CH₃⁸⁺ as an even chain: a two-sided bound from Temple's inequality, with the next level bounded by Sturmians

An electron moves around these fixed nuclei, with positions (x, y, z) in bohr:
  1: charge 6 at (0, 0, −0.004)
  2: charge 1 at (0, 0, 0.156)
  3: charge 1 at (0, 0, 0.316)
  4: charge 1 at (0, 0, 0.476)
E is the ground-state energy. In atomic units, without the constant repulsion between the nuclei, H = −∇²/2 + V, where V is the sum over the nuclei of −(charge)/(distance from the nucleus). Write Δ for ∇².
A variational calculation with many Gaussians gives E ≈ −28.144 (computed). It guides the search, but the proof does not rely on it. The task is to bound E from both sides, without a basis set. Proved bounds are rounded outwards at each step, and the window comes from the printed bounds.

Let E₁ be the next level among states that are even in x and y, as the lowest one is. On these states (H − E)(H − E₁) ≥ 0, as no level lies between. For a trial state with mean ⟨H⟩ < E₁ and variance σ² = ⟨H²⟩ − ⟨H⟩², that gives
  ⟨H⟩ − σ²/(E₁ − ⟨H⟩) ≤ E ≤ ⟨H⟩ (Temple's inequality).
E₁ may be replaced by a proved lower bound that is still above ⟨H⟩, but not by a variational estimate, which is too high. So first bound E₁ from below.

Let T = (k² − ∇²)/2. By the Birman–Schwinger principle, H has as many levels below −k²/2 as −kT⁻¹V has eigenvalues above k. For one nucleus of charge Z, that operator's eigenvalues are Z/n, and its eigenfunctions are the Sturmians of shell n, which are hydrogen-like orbitals that all have the exponent k. Keep the shells n ≤ N on each nucleus, and raise its other eigenvalues to Z/(N + 1). In the inner product ⟨f|T|g⟩, that gives
  −kT⁻¹V ≤ C + F,
where the number C is the sum of Z/(N + 1) over the nuclei, and F is the sum of Z(1/n − 1/(N + 1)) times the projection on each shell that is kept. F has finite rank, so its eigenvalues are those of a small matrix of the Sturmians' overlaps. These are polynomials times exponentials, such as (1 + kR) exp(−kR) for two 1s Sturmians a distance R apart. If C plus F's second largest eigenvalue on these states is at most k, then E₁ ≥ −k²/2. Here are the smallest such k, rounded up, as shells are added:
  N | size of the matrix | C | k | F's two largest eigenvalues | −k²/2, rounded down
  1 | 4 | 4.500 | 5.24 | 3.582, 0.739 | −13.8
  2 | 12 | 3.000 | 4.88 | 5.019, 1.875 | −12.0
One more step, not shown, raises the bound by less than 5% of its distance from the computed E, so it is not kept. At k = 4.88, the condition was verified in interval arithmetic, which proves E₁ ≥ −12.

Terms that are alike share a coefficient, and are written as sums:
  Σ is over all the nuclei
  Σ_A is over nucleus 1
  Σ_B is over nucleus 2
  Σ_C is over nucleus 3
  Σ_D is over nucleus 4
  Σ_K is over the pair (1, 2), 0.16 apart
  Σ_L is over the pair (2, 3), 0.16 apart
  Σ_M is over the pair (3, 4), 0.16 apart
Inside a sum, a is the electron's distance from the first nucleus and b from the second. So |∇a| = 1 and Δa = 2/a, and c = ∇a·∇b is the cosine of the angle between the directions to the two nuclei. Also r² = x² + y² + z².

Now take ψ = P, with P a combination of Slater-like functions, so that Hψ = VP − ΔP/2. The variance is the mean square of Hψ/ψ − ⟨H⟩, the deviation of the local energy. The tables of regions show where that is large, but do not steer the search. Each round scans a fixed list of functions, with exponents and constants sized from the variational calculation, skipping any that are nearly combinations of those in use. Of the candidates that do not raise ⟨H⟩ too far, it keeps the one that gives the least σ². The others shown are sampled afterwards, favouring a low σ² or ⟨H⟩ but leaving out near-ties with the one kept. These rounds are only computed, and the last state is then treated rigorously.

Using the computed E, draw an exponent at random near 0.9√(−2E), and round it. Start with equal orbitals on all the nuclei, P = Σ(exp(−6.8a)).
Then ⟨H⟩ ≈ −21.7 and σ² ≈ 380. Temple's correction is about 380/9.7 ≈ 39.

Round 1. The variance comes from these regions:
  region | probability | share of σ² | mean deviation there
  within 0.05 of nucleus 1 | 1% | 7% | −50
  within 0.05 of nucleus 2 | 1% | 14% | 48
  within 0.05 of nucleus 3 | 1% | 19% | 60
  within 0.05 of nucleus 4 | 1% | 25% | 90
  in between | 79% | 34% | −1
  over 0.3 from every nucleus | 17% | 1% | −5
Some of the candidates have these Laplacians:
  f = Σ_K(ab exp(−10a − 10b)), Δf = Σ_K((2a/b + 2b/a − 20a(2 + c) − 20b(2 + c) + 2c + 200ab(1 + c)) exp(−10a − 10b)).
  f = Σ_K(exp(−5.44a − 1.36b)), Δf = Σ_K((−10.88/a − 2.72/b + 1.8496(17 + 8c)) exp(−5.44a − 1.36b)).
  f = Σ_K(b exp(−6.8a)), Δf = Σ_K((2/b − 13.6b/a + 46.24b − 13.6c) exp(−6.8a)).
  f = Σ_L(exp(−3.4a − 6.8b)), Δf = Σ_L((−6.8/a − 13.6/b + 11.56(5 + 4c)) exp(−3.4a − 6.8b)).
  f = Σ_K(a exp(−6.8b)), Δf = Σ_K((2/a − 13.6a/b + 46.24a − 13.6c) exp(−6.8b)).
  f = Σ_L((b − a) exp(−6.8b)), Δf = Σ_L((−2/a + 2/b − 13.6(b − a)/b + 13.6(c − 1) + 46.24(b − a)) exp(−6.8b)).
With the coefficients that minimize σ² for each of the 90 candidates, the results include:
  function | its coefficient | ⟨H⟩ | σ²
  Σ_K(ab exp(−10a − 10b)) | 81 | −22.17 | 356
  Σ_K(exp(−5.44a − 1.36b)) | 58 | −28.07 | 14.5
  Σ_K(b exp(−6.8a)) | 14 | −24.60 | 178
  Σ_L(exp(−3.4a − 6.8b)) | −1.0 | −22.44 | 323
  Σ_K(a exp(−6.8b)) | 3.8 | −21.51 | 349
  Σ_L((b − a) exp(−6.8b)) | 1.9 | −22.64 | 339
Keep Σ_K(exp(−5.44a − 1.36b)). Rounded, P = Σ(exp(−6.8a)) + 60 Σ_K(exp(−5.44a − 1.36b)).
Then ⟨H⟩ ≈ −28.07 and σ² ≈ 14. Temple's correction is about 14/16 ≈ 0.88.

Round 2. The variance comes from these regions:
  region | probability | share of σ² | mean deviation there
  within 0.05 of nucleus 1 | 2% | 43% | −10
  within 0.05 of nucleus 2 | 1% | 18% | 13
  within 0.05 of nucleus 3 | under 0.5% | 3% | −15
  over 0.3 from every nucleus | 18% | 2% | 1.2
  elsewhere | 79% | 34% | −0.1
Some of the candidates have these Laplacians:
  f = Σ_B(a exp(−20a)), Δf = Σ_B((2/a − 80 + 400a) exp(−20a)).
  f = Σ_K((a − b) exp(−6.8a)), Δf = Σ_K((2/a − 13.6(a − b)/a − 2/b + 13.6(c − 1) + 46.24(a − b)) exp(−6.8a)).
  f = z exp(−10√(0.1 + r²)), Δf = (100r²z/(0.1 + r²) + 10r²z/((0.1 + r²)√(0.1 + r²)) − 50z/√(0.1 + r²)) exp(−10√(0.1 + r²)).
  f = Σ_B(a² exp(−10a)), Δf = Σ_B((6 − 60a + 100a²) exp(−10a)).
  f = Σ_L((a² − b²) exp(−10a)), Δf = Σ_L((−60a + 20b²/a + 100a² − 100b² + 40bc) exp(−10a)).
With the coefficients that minimize σ² for each of the 89 candidates, the results include:
  function | its coefficient | ⟨H⟩ | σ²
  Σ_B(a exp(−20a)) | 7.6 | −28.07 | 14.2
  Σ_K((a − b) exp(−6.8a)) | −18 | −28.08 | 3.15
  z exp(−10√(0.1 + r²)) | no gain (meaning under about 1%)
  Σ_B(a² exp(−10a)) | 76 | −28.07 | 13.7
  Σ_L((a² − b²) exp(−10a)) | 84 | −28.11 | 5.15
Keep Σ_K((a − b) exp(−6.8a)). Rounded, P = Σ(exp(−6.8a)) + 40 Σ_K(exp(−5.44a − 1.36b)) − 20 Σ_K((a − b) exp(−6.8a)).
Then ⟨H⟩ ≈ −28.07 and σ² ≈ 3.2. Temple's correction is about 3.2/16 ≈ 0.20.

Round 3. The variance comes from these regions:
  region | probability | share of σ² | mean deviation there
  within 0.05 of nucleus 1 | 3% | 3% | 1.4
  within 0.05 of nucleus 2 | 1% | 13% | 4
  within 0.05 of nucleus 3 | under 0.5% | 4% | −9
  within 0.05 of nucleus 4 | under 0.5% | 7% | 21
  in between | 78% | 62% | −0.3
  over 0.3 from every nucleus | 18% | 11% | 1.1
Some of the candidates have these Laplacians:
  f = Σ_B(a² exp(−20a)), Δf = Σ_B((6 − 120a + 400a²) exp(−20a)).
  f = Σ_M(ab exp(−10a − 10b)), Δf = Σ_M((2a/b + 2b/a − 20a(2 + c) − 20b(2 + c) + 2c + 200ab(1 + c)) exp(−10a − 10b)).
  f = Σ_B(a exp(−10a)), Δf = Σ_B((2/a − 40 + 100a) exp(−10a)).
With the coefficients that minimize σ² for each of the 88 candidates, the results include:
  function | its coefficient | ⟨H⟩ | σ²
  Σ_L((a² − b²) exp(−10a)) | 37 | −28.105 | 1.66
  Σ_B(a² exp(−20a)) | 190 | −28.102 | 2.06
  z exp(−10√(0.1 + r²)) | 120 | −28.121 | 2.16
  Σ_M(ab exp(−10a − 10b)) | 76 | −28.089 | 2.97
  Σ_B(a exp(−10a)) | 8.3 | −28.103 | 1.96
Keep Σ_L((a² − b²) exp(−10a)). Rounded, P = Σ(exp(−6.8a)) + 40 Σ_K(exp(−5.44a − 1.36b)) − 13 Σ_K((a − b) exp(−6.8a)) + 40 Σ_L((a² − b²) exp(−10a)).
Then ⟨H⟩ ≈ −28.10 and σ² ≈ 1.7. Temple's correction is about 1.7/16 ≈ 0.11.

Round 4. The variance comes from these regions:
  region | probability | share of σ² | mean deviation there
  within 0.05 of nucleus 1 | 3% | 5% | −0.3
  within 0.05 of nucleus 2 | 1% | 5% | −1.9
  within 0.05 of nucleus 3 | under 0.5% | 4% | −6
  within 0.05 of nucleus 4 | under 0.5% | 14% | 19
  in between | 78% | 48% | −0.3
  over 0.3 from every nucleus | 18% | 24% | 1.3
Some of the candidates have these Laplacians:
  f = Σ_M((a + b)² exp(−3.4a − 3.4b)), Δf = Σ_M((4(a + b)/a − 6.8(a + b)²/a + 4(a + b)/b − 6.8(a + b)²/b + 4(1 + c) − 27.2(1 + c)(a + b) + 23.12(1 + c)(a + b)²) exp(−3.4a − 3.4b)).
  f = Σ_L(exp(−3.4a − 3.4b)), Δf = Σ_L((−6.8/a − 6.8/b + 23.12(1 + c)) exp(−3.4a − 3.4b)).
  f = Σ_C(a³ exp(−6.8a)), Δf = Σ_C((12a − 54.4a² + 46.24a³) exp(−6.8a)).
  f = Σ_D(exp(−6.8a)/(0.5 + a)), Δf = Σ_D((−13.6/(a(0.5 + a)) + 46.24/(0.5 + a) − 2/(a(0.5 + a)²) + 13.6/(0.5 + a)² + 2/(0.5 + a)³) exp(−6.8a)).
  f = Σ_L(b exp(−6.8a)), Δf = Σ_L((2/b − 13.6b/a + 46.24b − 13.6c) exp(−6.8a)).
  f = Σ_K(b² exp(−6.8a)), Δf = Σ_K((6 − 13.6b²/a + 46.24b² − 27.2bc) exp(−6.8a)).
With the coefficients that minimize σ² for each of the 87 candidates, the results include:
  function | its coefficient | ⟨H⟩ | σ²
  Σ_M((a + b)² exp(−3.4a − 3.4b)) | −1.6 | −28.109 | 1.58
  Σ_L(exp(−3.4a − 3.4b)) | 4.4 | −28.114 | 0.949
  Σ_C(a³ exp(−6.8a)) | −20 | −28.117 | 1.39
  Σ_D(exp(−6.8a)/(0.5 + a)) | −0.28 | −28.111 | 1.08
  Σ_L(b exp(−6.8a)) | −2.5 | −28.109 | 1.58
  Σ_K(b² exp(−6.8a)) | −11 | −28.132 | 1.24
Keep Σ_L(exp(−3.4a − 3.4b)). Rounded, P = Σ(exp(−6.8a)) + 75 Σ_K(exp(−5.44a − 1.36b)) − 30 Σ_K((a − b) exp(−6.8a)) + 60 Σ_L((a² − b²) exp(−10a)) + 4 Σ_L(exp(−3.4a − 3.4b)).
Then ⟨H⟩ ≈ −28.114 and σ² ≈ 0.96. Temple's correction is about 0.96/16 ≈ 0.060.

Round 5. The variance comes from these regions:
  region | probability | share of σ² | mean deviation there
  within 0.05 of nucleus 1 | 3% | 3% | −0.3
  within 0.05 of nucleus 2 | 1% | 5% | 0.2
  over 0.3 from every nucleus | 18% | 39% | 1.3
  elsewhere | 78% | 53% | −0.3
Some of the candidates have these Laplacians:
  f = Σ_M(exp(−3.4a − 3.4b)), Δf = Σ_M((−6.8/a − 6.8/b + 23.12(1 + c)) exp(−3.4a − 3.4b)).
  f = Σ_A(a² exp(−6.8a)), Δf = Σ_A((6 − 40.8a + 46.24a²) exp(−6.8a)).
  f = Σ_L((a − b)² exp(−3.4a − 3.4b)), Δf = Σ_L((4(a − b)/a − 6.8(a − b)²/a − 4(a − b)/b − 6.8(a − b)²/b + 4(1 − c) + 23.12(1 + c)(a − b)²) exp(−3.4a − 3.4b)).
  f = Σ_C(a² exp(−20a)), Δf = Σ_C((6 − 120a + 400a²) exp(−20a)).
With the coefficients that minimize σ² for each of the 86 candidates, the results include:
  function | its coefficient | ⟨H⟩ | σ²
  Σ_K(b exp(−6.8a)) | −7.0 | −28.130 | 0.773
  Σ_K(b² exp(−6.8a)) | −23 | −28.140 | 0.449
  Σ_M(exp(−3.4a − 3.4b)) | 38 | −28.116 | 0.870
  Σ_A(a² exp(−6.8a)) | −25 | −28.133 | 0.608
  Σ_L((a − b)² exp(−3.4a − 3.4b)) | no gain
  Σ_C(a² exp(−20a)) | 49 | −28.115 | 0.933
Keep Σ_K(b² exp(−6.8a)). Rounded, P = Σ(exp(−6.8a)) + 72 Σ_K(exp(−5.44a − 1.36b)) − 30 Σ_K((a − b) exp(−6.8a)) + 60 Σ_L((a² − b²) exp(−10a)) + 4 Σ_L(exp(−3.4a − 3.4b)) − 23 Σ_K(b² exp(−6.8a)).
Then ⟨H⟩ ≈ −28.140 and σ² ≈ 0.46. Temple's correction is about 0.46/16 ≈ 0.029.

Round 6. The variance comes from these regions:
  region | probability | share of σ² | mean deviation there
  within 0.05 of nucleus 1 | 2% | 15% | 0.8
  within 0.05 of nucleus 2 | 1% | 13% | 0.6
  within 0.05 of nucleus 4 | under 0.5% | 1% | 1.1
  over 0.3 from every nucleus | 17% | 5% | 0.26
  elsewhere | 80% | 66% | −0.1
Some of the candidates have these Laplacians:
  f = Σ_L(b² exp(−6.8a)), Δf = Σ_L((6 − 13.6b²/a + 46.24b² − 27.2bc) exp(−6.8a)).
  f = Σ_L(exp(−6.8a)/(0.2 + b)), Δf = Σ_L((−13.6/(a(0.2 + b)) + 46.24/(0.2 + b) − 2/(b(0.2 + b)²) + 13.6c/(0.2 + b)² + 2/(0.2 + b)³) exp(−6.8a)).
  f = Σ_L(exp(−5a − 5b)), Δf = Σ_L((−10/a − 10/b + 50 + 50c) exp(−5a − 5b)).
With the coefficients that minimize σ² for each of the 85 candidates, the results include:
  function | its coefficient | ⟨H⟩ | σ²
  Σ_L(b² exp(−6.8a)) | 7.9 | −28.1403 | 0.440
  Σ_L(exp(−6.8a)/(0.2 + b)) | −1.1 | −28.1423 | 0.208
  Σ_C(a³ exp(−6.8a)) | −7.7 | −28.1398 | 0.441
  Σ_L(exp(−5a − 5b)) | −6.7 | −28.1412 | 0.183
Keep Σ_L(exp(−5a − 5b)). Rounded, P = Σ(exp(−6.8a)) + 82 Σ_K(exp(−5.44a − 1.36b)) − 42 Σ_K((a − b) exp(−6.8a)) + 40 Σ_L((a² − b²) exp(−10a)) + 12.4 Σ_L(exp(−3.4a − 3.4b)) − 34 Σ_K(b² exp(−6.8a)) − 6.7 Σ_L(exp(−5a − 5b)).
Then ⟨H⟩ ≈ −28.141 and σ² ≈ 0.19. Temple's correction is about 0.19/16 ≈ 0.012.
One more round still finds a gain, but only six rounds were planned, so stop here.

For the last state kept, integration with interval arithmetic on boxes, with separate bounds at the nuclei and far away, gives −28.1418 ≤ ⟨H⟩ ≤ −28.1407 and σ² ≤ 0.190. Temple's correction is at most 0.190/16.1 ≤ 0.0119, which proves −28.1537 ≤ E ≤ −28.1407, a window of 0.013.